Building Bazley's bound for ¹A′, ³A′ and ³A″ in Li₂He⁶⁺ (isosceles triangle with apex angle 120°, R = 1 bohr)

Two electrons move in the continuum around fixed nuclei: Li(1) and He are each a distance R from Li(2), at an angle of 120°, where R = 1. In atomic units Ĥ = h₁ + h₂ + 1/r₁₂, with h = −∇²/2 − 3/r_Li(1) − 3/r_Li(2) − 2/r_He. Energies omit the nuclear repulsion, 6/1 + 9/1 + 6/1.732 ≈ 18.464. The point group is Cs, with Li(1) at (0.78, 0, 0), Li(2) at (−0.18, −0.28, 0) and He at (−0.90, 0.42, 0). In each of the sectors ¹A′ (totally symmetric), ³A′ and ³A″ (transforming like z), the levels are E₀ ≤ E₁ ≤ …, with each multiplet counted once. Which configurations carry the lower bound on E₀?

Bounds are rounded outwards (lower ones down, upper ones up). Gaps and percentages come from the printed numbers.

The states of h below −2.72 are counted by the eigenvalues above 1 of its Birman–Schwinger kernel. Expanding that in 1518 Sturmians, with a bound on the rest, shows that eigenvalue number 13 is at most 0.969, so there are only 12: 9×a′ + 3×a″. Gaussian orbitals |i⟩ approximate those, and 2×a″ + 5×a′ more, marked °, allow for correlation. Bounds on their residuals prove h ≥ Σ eᵢ|i⟩⟨i| − 2.72(1 − P), where P projects on all 19. These are the main ones used below, with their radius about the centre of charge, their mean inverse distance from each kind of centre (which shows where they sit) and their e:

orbital | √⟨r²⟩ | ⟨1/r_Li(1)⟩ | ⟨1/r_Li(2)⟩ | ⟨1/r_He⟩ | e
1a′ | 0.658 | 1.58 | 2.53 | 0.93 | −9.885
2a′ | 0.890 | 2.51 | 1.58 | 0.87 | −7.928
3a′ | 1.09 | 0.76 | 1.34 | 2.00 | −6.019
1a″ | 1.13 | 0.93 | 1.10 | 0.77 | −4.884
4a′ | 1.3 | 0.95 | 1.04 | 0.92 | −4.549
5a′ | 1.5 | 0.90 | 0.83 | 0.68 | −3.811
6a′ | 1.4 | 0.89 | 0.90 | 0.80 | −3.634
2a″ | 1.6 | 0.80 | 0.76 | 0.75 | −3.378
7a′ | 1.9 | 0.85 | 0.71 | 0.53 | −3.220
4a″° | 1.4 | 0.90 | 1.30 | 0.71 | −2.463
10a′° | 1.5 | 1.03 | 1.32 | 0.88 | −2.153
13a′° | 1.5 | 1.96 | 1.29 | 0.81 | −1.419
5a″° | 1.5 | 1.26 | 0.97 | 0.69 | −1.371
14a′° | 1.5 | 1.11 | 2.07 | 1.00 | −1.084

Without repulsion a configuration has its bare energy, the sum of its e. A state with an electron outside P is only known to lie above −9.885 − 2.72 = −12.605, a ceiling on every bound from these orbitals. Bazley's projection restores part of the repulsion: by Cauchy–Schwarz, 1/r₁₂ is at least the operator that is (Q r₁₂ Q)⁻¹ on a set Q of configurations and 0 elsewhere, so that replacement lowers every level. A bound is set either by an eigenvalue of the matrix inside Q or by something left outside. Q starts from the lowest configuration. Each later step adds the lowest one outside if that holds the bound down, and otherwise the one that gains most at that step. The first few give a certificate: with their bare energies D on a diagonal and a rounded matrix M ≥ Q r₁₂ Q, completing squares in D + M⁻¹ − x leaves as many negative ones as there are eigenvalues below x. That is done with the exact M⁻¹ and shown rounded, without terms under 0.0005, and rounding M and x can leave it a little below the table's row for the same configurations. The conclusions use each table's last row, and not these short certificates.

¹A′ has 14·15/2 (a′⊗a′) + 5·6/2 (a″⊗a″) = 120 configurations. From above, 256 correlated Gaussians give −18.2529, which leaves 1.5171 to recover from bare (1a′)².

added to Q | its bare energy | bound set by | E₀ ≥ | recovered
(1a′)² | −9.885 − 9.885 = −19.770 | Q's matrix | −18.542 | 80.9%
(2a′)² | −7.928 − 7.928 = −15.856 | Q's matrix | −18.492 | 84.2%
1a′ 3a′ | −9.885 − 6.019 = −15.904 | Q's matrix | −18.472 | 85.6%
1a′ 5a′ | −9.885 − 3.811 = −13.696 | Q's matrix | −18.460 | 86.3%
1a′ 4a′ | −9.885 − 4.549 = −14.434 | Q's matrix | −18.450 | 87.0%
1a′ 10a′° | −9.885 − 2.153 = −12.038 | Q's matrix | −18.441 | 87.6%
1a′ 13a′° | −9.885 − 1.419 = −11.304 | Q's matrix | −18.431 | 88.3%
all 120 |  | Q's matrix | −18.348 | 93.7%

For the first three, with x = −18.474:

rows of M | rows of M⁻¹, to four decimals | diagonal of D + M⁻¹ − x
0.815  −0.210  −0.154 | 1.3217  0.2596  0.1473 | 0.0257
−0.210  1.001  0.120 | 0.2596  1.0624  −0.0748 | 3.6804
−0.154  0.120  1.170 | 0.1473  −0.0748  0.8818 | 3.4518

The quadratic form is about 3.680(v₂ + 0.071v₁ − 0.020v₃)² + 3.450(v₃ + 0.044v₁)² + 0.0007v₁². Outside Q nothing is below 1a′ 2a′ at −17.813, so E₀ ≥ −18.474, against the table's −18.472.

³A′ has 14·13/2 (a′⊗a′) + 5·4/2 (a″⊗a″) = 101 configurations. From above, 256 correlated Gaussians give −16.8779, which leaves 0.9351 to recover from bare 1a′ 2a′.

added to Q | its bare energy | bound set by | E₀ ≥ | recovered
1a′ 2a′ | −9.885 − 7.928 = −17.813 | Q's matrix | −16.974 | 89.7%
2a′ 4a′ | −7.928 − 4.549 = −12.477 | Q's matrix | −16.963 | 90.9%
2a′ 3a′ | −7.928 − 6.019 = −13.947 | Q's matrix | −16.954 | 91.9%
2a′ 6a′ | −7.928 − 3.634 = −11.562 | Q's matrix | −16.948 | 92.5%
2a′ 10a′° | −7.928 − 2.153 = −10.081 | Q's matrix | −16.942 | 93.1%
1a′ 7a′ | −9.885 − 3.220 = −13.105 | Q's matrix | −16.935 | 93.9%
1a′ 14a′° | −9.885 − 1.084 = −10.969 | Q's matrix | −16.930 | 94.4%
all 101 |  | Q's matrix | −16.899 | 97.7%

For the first three, with x = −16.956:

rows of M | rows of M⁻¹, to four decimals | diagonal of D + M⁻¹ − x
1.193  −0.167  0.162 | 0.8617  0.0883  −0.0820 | 0.0047
−0.167  1.475  −0.167 | 0.0883  0.6955  0.0669 | 5.1745
0.162  −0.167  1.522 | −0.0820  0.0669  0.6731 | 3.6821

The quadratic form is about 5.175(v₂ + 0.017v₁ + 0.013v₃)² + 3.681(v₃ − 0.023v₁)² + 0.0013v₁². Outside Q nothing is below 1a′ 3a′ at −15.904, so E₀ ≥ −16.956, against the table's −16.954.

³A″ has 14·5 (a′⊗a″) = 70 configurations. From above, 256 correlated Gaussians give −13.8765, which leaves 0.8925 to recover from bare 1a′ 1a″.

added to Q | its bare energy | bound set by | E₀ ≥ | recovered
1a′ 1a″ | −9.885 − 4.884 = −14.769 | Q's matrix | −13.980 | 88.4%
1a′ 4a″° | −9.885 − 2.463 = −12.348 | Q's matrix | −13.952 | 91.5%
2a′ 2a″ | −7.928 − 3.378 = −11.306 | Q's matrix | −13.944 | 92.4%
1a″ 5a′ | −4.884 − 3.811 = −8.695 | Q's matrix | −13.937 | 93.2%
2a′ 5a″° | −7.928 − 1.371 = −9.299 | Q's matrix | −13.933 | 93.7%
5a′ 4a″° | −3.811 − 2.463 = −6.274 | Q's matrix | −13.930 | 94.0%
1a″ 4a′ | −4.884 − 4.549 = −9.433 | Q's matrix | −13.928 | 94.2%
all 70 |  | Q's matrix | −13.905 | 96.8%

For the first three, with x = −13.945:

rows of M | rows of M⁻¹, to four decimals | diagonal of D + M⁻¹ − x
1.267  −0.294  −0.163 | 0.8404  0.1794  0.0737 | 0.0164
−0.294  1.350  0.066 | 0.1794  0.7805  −0.0131 | 2.3775
−0.163  0.066  1.697 | 0.0737  −0.0131  0.5969 | 3.2359

The quadratic form is about 3.236(v₃ + 0.023v₁ − 0.004v₂)² + 2.377(v₂ + 0.076v₁)² + 0.0011v₁². Outside Q nothing is below 1a′ 2a″ at −13.263, so E₀ ≥ −13.945, against the table's −13.944.

Taking out of the full Q every configuration with an orbital of one symmetry lowers the bounds by:

orbitals | ¹A′ | ³A′ | ³A″
a′ | 1.422 (to bare (1a′)²) | 0.914 (to bare 1a′ 2a′) | 0.864 (to bare 1a′ 1a″)
a″ | 0.015 | 0.003 | 0.864 (to bare 1a′ 1a″)

The full bounds took 11 s. In the vector that attains each (uncertified), the slack comes from the projected repulsion and from replacing h by e. Those two parts reach from the unrounded bound up to that vector's own true energy, and so need not add up to the gap to the Gaussians' upper bound. That gap is also given relative to the ionization energy (the ion's ground energy, from a separate trial function, less this level's upper bound: −9.882 + 18.252 = 8.370 for ¹A′, −9.882 + 16.877 = 6.995 for ³A′, −9.882 + 13.876 = 3.994 for ³A″).

sector | leading weights | true − projected repulsion | ⟨h₁ + h₂⟩ − bare | gap
¹A′ | (1a′)² 0.980, (2a′)² 0.0077, 1a′ 2a′ 0.0054 | 1.4470 − 1.3454 = 0.1016 | 0.0076 | 0.0951 (1.1%)
³A′ | 1a′ 2a′ 0.996, 2a′ 3a′ 0.00076, 1a′ 3a′ 0.00055 | 0.9147 − 0.8996 = 0.0151 | 0.0071 | 0.0211 (0.30%)
³A″ | 1a′ 1a″ 0.990, 1a′ 4a″° 0.0069, 2a′ 2a″ 0.00078 | 0.8607 − 0.8379 = 0.0228 | 0.0140 | 0.0285 (0.71%)